CO₂²¹⁺ as a scalene triangle: a lower bound from the local energy of a combination of Slater functions

An electron moves around these fixed nuclei, with positions (x, y, z) in bohr:
  1: charge 6 at (−0.07, 0.41, 0)
  2: charge 8 at (−0.34, −0.13, 0)
  3: charge 8 at (0.36, −0.05, 0)
E is the ground-state energy. In atomic units, without the constant repulsion between the nuclei, H = −∇²/2 + V, where V is the sum over the nuclei of −(charge)/(distance from the nucleus). Write Δ for ∇².
A variational calculation with many Gaussians gives E ≈ −54.851 (computed). The task is to prove a lower bound without a basis set.

Terms that are alike share a coefficient, and are written as sums:
  Σ is over all the nuclei
  Σ_A is over nucleus 1
  Σ_B is over nucleus 2
  Σ_C is over nucleus 3
  Σ_K is over the pair (1, 2), 0.60 apart
  Σ_L is over the pair (1, 3), 0.63 apart
  Σ_M is over the pair (2, 3), 0.70 apart
  Σ_T is over the triple (1, 2, 3)
Inside a sum, a, b and d are the electron's distances from the first, second and third nucleus. So |∇a| = 1 and Δa = 2/a, and c = ∇a·∇b is the cosine of the angle between the directions to the two nuclei. Also r² = x² + y² + z².

For a positive function P, which may have cusps but no kink across a surface, the local energy of φ = P is
  W = Hφ/φ = V − ΔP/(2P).
For any state ψ, integration by parts gives ⟨ψ|H − W|ψ⟩ = ∫|∇ψ − ψ∇φ/φ|²/2 ≥ 0, so E ≥ inf W (Barta's inequality). If P is a linear combination of fixed functions, W ≥ a given bound is one linear constraint on the coefficients for each point, so the best bound comes from linear programs, and needs no integrals. Only a few constraints are active. Adding a multiple of f to P changes W at the rate ((V − W)f − Δf/2)/P. The sum of these rates, weighted by the active constraints' Lagrange multipliers, is the rate at which the best bound starts to change, so it gives the coefficient's sign. The exception is an f that outgrows P far away, as a negative coefficient would then make P negative. Limits are for ε → 0⁺. Where W diverges, the constraint is that its leading coefficient is not negative, and the rates are those of that coefficient. The rates use the printed coefficients. Multipliers and optimized values are only computed. The multipliers add up to 1, apart from those where W diverges, and negligible ones are left out. “Proved” means that P > 0 and W ≥ the bound were verified for all configurations by interval arithmetic on boxes, with 1/r as a coordinate far away, and with each pole bounded through its coefficient. Proved bounds are rounded down, and the gaps and their percentages come from the bounds and E as printed.

Far away, W tends to −k²/2 if P falls off as exp(−kr), so the bound can only approach E if k ≤ √(−2E) ≈ 10.5. Start with equal orbitals on all the nuclei, P = Σ(exp(−9.3a)). At a nucleus, W has a pole with coefficient 9.3/P minus the charge. For one nucleus of each kind:
  nucleus 1: P ≈ 1.007, coefficient 3.235
  nucleus 2: P ≈ 1.005, coefficient 1.254
  nucleus 3: P ≈ 1.004, coefficient 1.263
No pole is negative, and E ≥ −78 is proved, which leaves a gap of 23 to the computed E. W is lowest at (−0.01, 0.03, 0), 0.37 from nucleus 2, which is constraint (1).

Each new term comes from a scan of simple ones, with exponents and constants sized from the variational calculation. Every candidate in turn is added, with all the coefficients roughly optimized, and is set aside if that fails or makes them very large. One of the rest is picked by how close its bound comes to the computed E, with a penalty for a long formula. The other candidates shown are sampled afterwards, favouring those that gain, but leaving out any that beat it or nearly tie. Pairs of the candidates shown are tried too, though some may be skipped. A pair is kept only if it looks clearly better than those tried that include the term picked and have no tiny coefficient. The search also tries dropping a term that it added earlier. These tries are reported only when they are adopted.

Round 1. About 120 candidates are tried for a term βf, including these:
  f = Σ_B(a exp(−9.3a)), Δf = Σ_B((2/a − 37.2 + 86.49a) exp(−9.3a)). It outgrows P far away, so β ≥ 0.
  f = Σ_L(exp(−7.5a − 7.5b)), Δf = Σ_L((−15/a − 15/b + 112.5(1 + c)) exp(−7.5a − 7.5b)).
  f = Σ_T(exp(−3.1a − 3.1b − 3.1d)).
  f = Σ_L(exp(−1.86a − 7.44b)), Δf = Σ_L((−3.72/a − 14.88/b + 3.4596(17 + 8c)) exp(−1.86a − 7.44b)).
  f = Σ_K((b² − a²) exp(−15b)), Δf = Σ_K((30a²/b − 90b − 225a² + 60ac + 225b²) exp(−15b)).
With all the coefficients optimized again:
  f | rate at (1) | best β | bound
  Σ_B(a exp(−9.3a)) | 2.5 | 1.3 | −75.2
  Σ_L(exp(−7.5a − 7.5b)) | 0.79 | 9.7 | −75.4
  Σ_T(exp(−3.1a − 3.1b − 3.1d)) | 14 | 7.6 | −60.0
  Σ_L(exp(−1.86a − 7.44b)) | 6.0 | 5.1 | −73.5
  Σ_K((b² − a²) exp(−15b)) | 0.68 | 0.49 | −76.8
Keep Σ_T(exp(−3.1a − 3.1b − 3.1d)), so that P = Σ(exp(−9.3a)) + β Σ_T(exp(−3.1a − 3.1b − 3.1d)).
With β = 8, E ≥ −60.1 is proved, which leaves a gap of 5.2.
At the optimum, the active constraint is:
  (1) (−0.37, 0.02, 0), 0.15 from nucleus 2: multiplier 1

Round 2. About 120 candidates are tried for a term γf, including these:
  f = Σ_L(exp(−9.3a)/(0.5 + b)), Δf = Σ_L((−18.6/(a(0.5 + b)) + 86.49/(0.5 + b) − 2/(b(0.5 + b)²) + 18.6c/(0.5 + b)² + 2/(0.5 + b)³) exp(−9.3a)).
  f = Σ_K(exp(−9.3a)/(0.5 + b)), Δf = Σ_K((−18.6/(a(0.5 + b)) + 86.49/(0.5 + b) − 2/(b(0.5 + b)²) + 18.6c/(0.5 + b)² + 2/(0.5 + b)³) exp(−9.3a)).
  f = Σ_L((b − a) exp(−9.3b)), Δf = Σ_L((−2/a + 2/b − 18.6(b − a)/b + 18.6(c − 1) + 86.49(b − a)) exp(−9.3b)).
  f = Σ_L(exp(−9.3b)/(0.5 + a)), Δf = Σ_L((−18.6/(b(0.5 + a)) + 86.49/(0.5 + a) − 2/(a(0.5 + a)²) + 18.6c/(0.5 + a)² + 2/(0.5 + a)³) exp(−9.3b)).
  f = Σ_A(exp(−9.3a)), Δf = Σ_A((86.49 − 18.6/a) exp(−9.3a)).
  f = Σ_L((a − b) exp(−9.3a)), Δf = Σ_L((2/a − 18.6(a − b)/a − 2/b + 18.6(c − 1) + 86.49(a − b)) exp(−9.3a)).
  f = Σ_L((b² − a²) exp(−15b)), Δf = Σ_L((30a²/b − 90b − 225a² + 60ac + 225b²) exp(−15b)).
With all the coefficients optimized again:
  f | rate at (1) | best γ | bound
  Σ_L(exp(−9.3a)/(0.5 + b)) | −0.99 | −0.71 | −59.3
  Σ_K(exp(−9.3a)/(0.5 + b)) | −0.98 | −0.68 | −59.3
  Σ_L((b − a) exp(−9.3b)) | −0.018 | no gain (meaning under about 1% of what is left to gain)
  Σ_L(exp(−9.3b)/(0.5 + a)) | −0.15 | no gain
  Σ_A(exp(−9.3a)) | −1.1 | −0.86 | −59.1
  Σ_L((a − b) exp(−9.3a)) | 0.38 | 0.90 | −59.6
  Σ_L((b² − a²) exp(−15b)) | −0.00081 | no gain
Keep Σ_A(exp(−9.3a)), so that P = Σ(exp(−9.3a)) + β Σ_T(exp(−3.1a − 3.1b − 3.1d)) + γ Σ_A(exp(−9.3a)).
With γ = −0.8 and β = 7, E ≥ −59.2 is proved, which leaves a gap of 4.3.

Round 3. About 120 candidates are tried for a term δf, including these:
  f = x² exp(−9.3√(0.1 + r²))/(0.1 + r²), Δf = (2/(0.1 + r²) − 65.1x²/((0.1 + r²)√(0.1 + r²)) − 14x²/(0.1 + r²)² + 86.49r²x²/(0.1 + r²)² + 46.5r²x²/((0.1 + r²)²√(0.1 + r²)) + 8r²x²/(0.1 + r²)³) exp(−9.3√(0.1 + r²)).
  f = Σ_M(a² exp(−9.3b)), Δf = Σ_M((6 − 18.6a²/b + 86.49a² − 37.2ac) exp(−9.3b)). It outgrows P far away, so δ ≥ 0.
  f = r² exp(−9.3√(0.03 + r²)), Δf = (6 + 86.49r⁴/(0.03 + r²) + 9.3r⁴/((0.03 + r²)√(0.03 + r²)) − 65.1r²/√(0.03 + r²)) exp(−9.3√(0.03 + r²)). It outgrows P far away, so δ ≥ 0.
  f = exp(−15√(0.1 + r²)), Δf = (225r²/(0.1 + r²) + 15r²/((0.1 + r²)√(0.1 + r²)) − 45/√(0.1 + r²)) exp(−15√(0.1 + r²)).
  f = Σ_A(a³ exp(−9.3a)), Δf = Σ_A((12a − 74.4a² + 86.49a³) exp(−9.3a)). It outgrows P far away, so δ ≥ 0.
With all the coefficients optimized again:
  f | best δ | bound
  x² exp(−9.3√(0.1 + r²))/(0.1 + r²) | 2.1 | −58.70
  Σ_M(a² exp(−9.3b)) | no gain
  r² exp(−9.3√(0.03 + r²)) | 2.1 | −58.96
  exp(−15√(0.1 + r²)) | −4.8 | −58.66
  Σ_A(a³ exp(−9.3a)) | no gain
Keep exp(−15√(0.1 + r²)), so that P = Σ(exp(−9.3a)) + β Σ_T(exp(−3.1a − 3.1b − 3.1d)) + γ Σ_A(exp(−9.3a)) + δ exp(−15√(0.1 + r²)).
With δ = −5, γ = −0.8 and β = 7.1, E ≥ −58.8 is proved, which leaves a gap of 3.9.

Round 4. So far k = 9.3. Try other values in P = Σ(exp(−ka)) + β Σ_T(exp(−ka/3 − kb/3 − kd/3)) + γ Σ_A(exp(−ka)) + δ exp(−15√(0.1 + r²)), with k/3 rounded up to two digits, optimizing the coefficients for each:
  k = 7.5: −155.6
  k = 8.3: −58.7
  k = 9.1: −58.2
  k = 9.3: −58.7
  k = 9.8: −60.8
  k = 10: −62.0
Keep k = 9.1, so that P = Σ(exp(−9.1a)) + β Σ_T(exp(−3.1a − 3.1b − 3.1d)) + γ Σ_A(exp(−9.1a)) + δ exp(−15√(0.1 + r²)).
With δ = −4.5, γ = −0.8 and β = 7, E ≥ −58.3 is proved, which leaves a gap of 3.4.

Round 5. About 120 candidates are tried for a term ηf, including these:
  f = Σ_K(exp(−1.82a − 7.28b)), Δf = Σ_K((−3.64/a − 14.56/b + 3.3124(17 + 8c)) exp(−1.82a − 7.28b)).
  f = Σ_A(exp(−15a)), Δf = Σ_A((225 − 30/a) exp(−15a)).
  f = Σ_B(exp(−15a)), Δf = Σ_B((225 − 30/a) exp(−15a)).
  f = z² exp(−15√(0.03 + r²)), Δf = (2 + 225r²z²/(0.03 + r²) + 15r²z²/((0.03 + r²)√(0.03 + r²)) − 105z²/√(0.03 + r²)) exp(−15√(0.03 + r²)).
  f = y exp(−9.1√(0.1 + r²))/(0.1 + r²), Δf = (−45.5y/((0.1 + r²)√(0.1 + r²)) − 10y/(0.1 + r²)² + 82.81r²y/(0.1 + r²)² + 45.5r²y/((0.1 + r²)²√(0.1 + r²)) + 8r²y/(0.1 + r²)³) exp(−9.1√(0.1 + r²)).
  f = exp(−15√(0.03 + r²)), Δf = (225r²/(0.03 + r²) + 15r²/((0.03 + r²)√(0.03 + r²)) − 45/√(0.03 + r²)) exp(−15√(0.03 + r²)).
  f = Σ_L(ab exp(−7.5a − 7.5b)), Δf = Σ_L((2a/b + 2b/a − 15a(2 + c) − 15b(2 + c) + 2c + 112.5ab(1 + c)) exp(−7.5a − 7.5b)).
With all the coefficients optimized again:
  f | best η | bound
  Σ_K(exp(−1.82a − 7.28b)) | 0.26 | −58.2
  Σ_A(exp(−15a)) | no gain
  Σ_B(exp(−15a)) | −0.065 | −57.9
  z² exp(−15√(0.03 + r²)) | −5.3 | −58.1
  y exp(−9.1√(0.1 + r²))/(0.1 + r²) | −0.21 | −58.1
  exp(−15√(0.03 + r²)) | 0.24 | −58.2
  Σ_L(ab exp(−7.5a − 7.5b)) | −13 | −58.2
Keep Σ_B(exp(−15a)), so that P = Σ(exp(−9.1a)) + β Σ_T(exp(−3.1a − 3.1b − 3.1d)) + γ Σ_A(exp(−9.1a)) + δ exp(−15√(0.1 + r²)) + η Σ_B(exp(−15a)).
With η = −0.06, δ = −5, γ = −0.8 and β = 7.3, E ≥ −58.1 is proved, which leaves a gap of 3.2.

Round 6. About 120 candidates are tried for a term ζf, including these:
  f = Σ_C(exp(−9.1a)/(0.5 + a)), Δf = Σ_C((−18.2/(a(0.5 + a)) + 82.81/(0.5 + a) − 2/(a(0.5 + a)²) + 18.2/(0.5 + a)² + 2/(0.5 + a)³) exp(−9.1a)).
  f = x² exp(−9.1√(0.1 + r²))/(0.1 + r²), Δf = (2/(0.1 + r²) − 63.7x²/((0.1 + r²)√(0.1 + r²)) − 14x²/(0.1 + r²)² + 82.81r²x²/(0.1 + r²)² + 45.5r²x²/((0.1 + r²)²√(0.1 + r²)) + 8r²x²/(0.1 + r²)³) exp(−9.1√(0.1 + r²)).
  f = Σ_L(exp(−4.55a − 4.55b)/(a + b)), Δf = Σ_L((−9.1/(a(a + b)) − 9.1/(b(a + b)) + 41.405(1 + c)/(a + b) − 2/(a(a + b)²) − 2/(b(a + b)²) + 18.2(1 + c)/(a + b)² + 4(1 + c)/(a + b)³) exp(−4.55a − 4.55b)).
  f = Σ_K(exp(−7.28a − 1.82b)), Δf = Σ_K((−14.56/a − 3.64/b + 3.3124(17 + 8c)) exp(−7.28a − 1.82b)).
  f = Σ_M(b exp(−9.1a)), Δf = Σ_M((2/b − 18.2b/a + 82.81b − 18.2c) exp(−9.1a)). It outgrows P far away, so ζ ≥ 0.
  f = Σ_M(ab exp(−7.5a − 7.5b)), Δf = Σ_M((2a/b + 2b/a − 15a(2 + c) − 15b(2 + c) + 2c + 112.5ab(1 + c)) exp(−7.5a − 7.5b)).
With all the coefficients optimized again:
  f | best ζ | bound
  Σ_C(exp(−9.1a)/(0.5 + a)) | −0.099 | −57.4
  x² exp(−9.1√(0.1 + r²))/(0.1 + r²) | 1.1 | −57.6
  Σ_L(exp(−4.55a − 4.55b)/(a + b)) | −0.043 | −57.9
  Σ_K(exp(−7.28a − 1.82b)) | −0.28 | −57.9
  Σ_M(b exp(−9.1a)) | no gain
  Σ_M(ab exp(−7.5a − 7.5b)) | 27 | −57.7
Keep Σ_C(exp(−9.1a)/(0.5 + a)), so that P = Σ(exp(−9.1a)) + β Σ_T(exp(−3.1a − 3.1b − 3.1d)) + γ Σ_A(exp(−9.1a)) + δ exp(−15√(0.1 + r²)) + η Σ_B(exp(−15a)) + ζ Σ_C(exp(−9.1a)/(0.5 + a)).
With ζ = −0.1, η = −0.08, δ = −3.8, γ = −0.85 and β = 6.19, E ≥ −57.5 is proved, which leaves a gap of 2.6.

In all, P = Σ(exp(−9.1a)) + 6.19 Σ_T(exp(−3.1a − 3.1b − 3.1d)) − 0.85 Σ_A(exp(−9.1a)) − 3.8 exp(−15√(0.1 + r²)) − 0.08 Σ_B(exp(−15a)) − 0.1 Σ_C(exp(−9.1a)/(0.5 + a))
gives E ≥ −57.5. The gap is 4.8% of the binding energy, −E.